Weighted clusters for the spin-1/2 XXZ model on a six-coordinated tetragonal net, J = (1, 1), Δ = 3

Spins 1/2 sit on an infinite six-coordinated tetragonal net. Its 3D cell has four sites (A1 to A4), and A2(0,1,1) is A2 shifted by (0,1,1) cells. Each cell's twelve bonds form two symmetry classes:
class 1, J₁ = 1: A1–A2, A1–A2(0,1,1), A1–A3, A1–A3(1,0,0), A2–A4, A2–A4(1,0,−1), A3–A4, A3–A4(0,1,0) (making a connected net)
class 2, J₂ = 1: A1–A1(0,0,1), A2–A2(0,0,1), A3–A3(0,0,1), A4–A4(0,0,1) (making chains)
H = Σ J (SˣᵢSˣⱼ + SʸᵢSʸⱼ + Δ SᶻᵢSᶻⱼ) counts each bond once, with Δ = 3 and ħ = 1. Bound the ground-state energy per site, e.

Bounds are rounded outwards (lower ones down, upper ones up). Unless stated otherwise, gaps and percentages come from the printed numbers.

Let t₁, t₂ be the means of ⟨SˣSˣ + SʸSʸ⟩ over each class and z₁, z₂ those of ⟨SᶻSᶻ⟩ over each class. Then e = 2t₁ + t₂ + 6z₁ + 3z₂. One bond splits by its total Sᶻ, with levels −1.25, −0.25, 0.75. Term by term, e ≥ −3 × 1.25 = −3.7500.

Any state bounds e from above. These repeat a unit along the given cell vectors, perhaps with commuting or disjoint gates on top, so that interval arithmetic can evaluate them on the infinite lattice.
optimized unit | repeated by | e ≤
eight unentangled spins | (1,0,0) (0,1,0) (0,0,2) | −1.5 + 10⁻⁶
eight spins with 24 commuting gates exp(−iθSᶻSᶻ), one a bond, in local axes | (1,0,0) (0,1,0) (0,0,2) | −1.5747
one 16-site cluster | (1,0,0) (0,1,0) (0,0,4) | −1.5599
one 16-site cluster joined by four 4-site gates | (1,0,0) (0,1,0) (0,0,4) | −1.5707

For Anderson's cluster bound, spread one cell's total couplings, 8 for t₁, 4 for t₂, 24 for z₁ and 12 for z₂, over the matching terms in a cluster, to make an operator W. Averaged over its symmetry copies, ⟨W⟩ = 4e in the ground state, so e ≥ λ/4 for its lowest eigenvalue λ. The weights can be tuned, and other terms added with weights that cancel over equivalent places, since neither changes that average. These are six of 48 clusters tried with tuned weights, each the best trade-off of bound and simplicity in its size range, except V, picked as a weaker contrast:
I, a pentagon: A1, A2, A2(0,0,1), A4(1,0,0), A3(1,0,0)
II, a pentagon with two of its 18 neighbours: A1, A2, A2(0,0,1), A4(1,0,0), A3(1,0,0), A3(1,0,1), A3(1,0,−1)
III, a pentagon with four of its 18 neighbours: A1, A2, A2(0,0,1), A4(1,0,0), A3(1,0,0), A1(0,0,1), A4(1,0,−1), A1(0,0,−1), A4(1,0,1)
IV, a pentagon with six of its 18 neighbours and one further site: A1, A2, A2(0,0,1), A4(1,0,0), A3(1,0,0), A4, A1(0,−1,0), A3(0,−1,0), A1(0,0,1), A4(1,0,−1), A2(0,0,−1), A2(0,0,2)
V, a class-1 square with eight of its 16 neighbours: A1, A2, A4, A3, A1(0,0,−1), A2(0,0,1), A3(0,0,1), A4(0,0,−1), A1(0,0,1), A2(0,0,−1), A3(0,0,−1), A4(0,0,1)
VI, a pentagon with eight of its 18 neighbours and one further site: A1, A2, A2(0,0,1), A4(1,0,0), A3(1,0,0), A4, A1(0,−1,0), A3(0,−1,0), A1(0,0,1), A4(1,0,−1), A3(1,0,1), A3(1,0,−1), A2(0,0,−1), A2(0,0,2)

The table has certified lower bounds on e, with the number of free weights in brackets. The gap is from a row's best bound to the best trial state's energy, relative to that energy's magnitude, 1.5747.
cluster | sites | bonds by class | equal weights | tuned weights | added pair terms | added four-site terms | gap | seconds
I | 5 | 4+1 | −2.2077 | −2.0411 (2) | −2.0359 (4) | −2.0332 (6) | 29% | 0.1
II | 7 | 4+3 | −2.1279 | −1.8823 (4) | −1.8083 (10) | −1.7885 (36) | 14% | 0.3
III | 9 | 6+5 | −1.9794 | −1.8021 (8) | −1.7787 (22) | not run | 13% | 0.6
IV | 12 | 10+5 | −1.9107 | −1.7497 (12) | −1.7048 (38) | not run | 8.3% | 5
V | 12 | 12+8 | −2.3645 | −2.3532 (4) | −2.3528 (10) | not run | 49% | 1
VI | 14 | 12+7 | −1.8642 | −1.7305 (16) | −1.6973 (58) | not run | 7.8% | 35
On VI, tuned weights close 46% of the gap from −1.8642 and added pair terms 11%. The 9 sites of III beat the 12 of V by 0.5741.

Number the sites of IV from 1 to 12. Each row's terms share its weight evenly.
for | terms | equal weight | mean in a ground state of that W | tuned weight
t₁ | 1–2, 3–4 | 1.6 | −0.091 | 2.8
t₁ | 1–5, 4–5 | 1.6 | −0.139 | 0.6
t₁ | 2–6, 3–7 | 1.6 | −0.071 | 2
t₁ | 2–10, 3–9 | 1.6 | −0.075 | 2.6
t₁ | 6–8, 7–8 | 1.6 | −0.281 | 0
t₂ | 1–9, 4–10 | 1.6 | −0.212 | 0.3
t₂ | 2–3 | 0.8 | −0.058 | 1.4
t₂ | 2–11, 3–12 | 1.6 | −0.146 | 2.3
z₁ | 1–2, 3–4 | 4.8 | −0.190 | 5.5
z₁ | 1–5, 4–5 | 4.8 | −0.048 | 6.2
z₁ | 2–6, 3–7 | 4.8 | −0.104 | 5.8
z₁ | 2–10, 3–9 | 4.8 | −0.197 | 2.1
z₁ | 6–8, 7–8 | 4.8 | −0.146 | 4.4
z₂ | 1–9, 4–10 | 4.8 | −0.222 | 2.1
z₂ | 2–3 | 2.4 | −0.204 | 7.5
z₂ | 2–11, 3–12 | 4.8 | −0.235 | 2.4
Equal weights let z₁ be −0.197 on 2–10 but −0.048 on the equivalent 1–5. Tuning gives these two terms the weights 1.1 and 3.1, and both means become −0.131 in a mixture of the tuned W's lowest states. For total Sᶻ = 0, 1, 2, 3, 4, W's lowest levels are −6.9999, −6.9340, −6.5419, −5.2807, −2.9872, and no other sector goes below the least of them. With these rounded weights, interval Cholesky factorization proves W ≥ −7.0000, so e ≥ −1.7500. The table's −1.7497 comes from a separate certificate, with the weights tuned to seven decimals.

That optimum still tells apart operators that the lattice makes equivalent. Added terms equalize the sets (a), (b) and (c) in turn, each the best of up to four tried, using ten of the 26 further free weights.
set | added terms | mean just before its turn | weight
(a) | SˣSˣ + SʸSʸ on 1–3, 2–4 | 0.044 | 0.25
(a) | SˣSˣ + SʸSʸ on 2–7, 3–6 | 0.046 | −0.08
(a) | SˣSˣ + SʸSʸ on 5–9, 5–10 | −0.001 | −0.83
(a) | SˣSˣ + SʸSʸ on 9–12, 10–11 | 0.101 | 0.66
(b) | Sᶻ₁Sᶻ₃, Sᶻ₂Sᶻ₄ | 0.082 | −0.27
(b) | Sᶻ₃Sᶻ₆, Sᶻ₂Sᶻ₇ | 0.083 | −2.03
(b) | Sᶻ₅Sᶻ₁₀, Sᶻ₅Sᶻ₉ | 0.071 | −0.96
(b) | Sᶻ₉Sᶻ₁₂, Sᶻ₁₀Sᶻ₁₁ | 0.120 | 3.26
(c) | Sᶻ₁Sᶻ₄ | 0.008 | −1.78
(c) | Sᶻ₁Sᶻ₁₀, Sᶻ₄Sᶻ₉ | 0.017 | 2.57
(c) | Sᶻ₂Sᶻ₅, Sᶻ₃Sᶻ₅ | 0.014 | 1.2
(c) | Sᶻ₂Sᶻ₈, Sᶻ₃Sᶻ₈ | 0.015 | 1.55
(c) | Sᶻ₆Sᶻ₇ | 0.006 | −3.54
The 16 earlier weights are now 2.55, 0.17, 2.4, 2.74, 0.14, −0.05, 2.32, 1.73, 7.52, 1.3, 6.67, 7.85, 0.66, 0.54, 5.31, 6.15. With this rounding, W ≥ −6.8489, so e ≥ −1.7123, a gain of 0.0377. With unrounded weights, the three steps bring 40.3%, 42.2% and 17.5% of the gain. The table's −1.7048 comes from a separate certificate, with all 38 free weights tuned to seven decimals.

The best lower bound is the table's entry for VI with added pair terms, whose certificate isn't printed. So −1.6973 ≤ e ≤ −1.5747, which is 0.0747 to 0.1973 below the unentangled state's −1.5. Diagonalizing 16 sites with periods (1,1,−1) (1,0,1) (0,1,2) gives an uncertified −1.5844.
uncertified mean | optimum of cluster VI | best trial state | difference × coefficient in e
t₁ | −0.1130 | −0.0375 | 0.1510
t₂ | −0.1443 | −0.0653 | 0.0790
z₁ | −0.1270 | −0.1213 | 0.0342
z₂ | −0.1884 | −0.2355 | −0.1413
The last column adds up to 0.1229, which differs from cluster VI's gap of 0.1226 owing to rounding.

Retuning cluster IV, without added terms, at other values of Δ gives these bounds, beside its uncertified means:
Δ | e ≥ | t₁ | t₂ | z₁ | z₂
0 | −0.7144 | −0.22 | −0.27 | −0.05 | −0.06
1 | −0.9667 | −0.21 | −0.23 | −0.10 | −0.11
2 | −1.3322 | −0.17 | −0.19 | −0.13 | −0.15
4 | −2.1938 | −0.11 | −0.15 | −0.13 | −0.19
5 | −2.6547 | −0.09 | −0.14 | −0.13 | −0.21
7 | −3.6068 | −0.06 | −0.11 | −0.13 | −0.23
Used as a trial state at another Δ, the original ground state has energy e + (2z₁ + z₂)(Δ − 3), which can't be below that row's bound. Since e ≤ −1.5747, Δ = 7 gives 2z₁ + z₂ ≥ (−3.6068 + 1.5747)/4 ≥ −0.509 and Δ = 1 gives 2z₁ + z₂ ≤ (−0.9667 + 1.5747)/(−2) ≤ −0.304.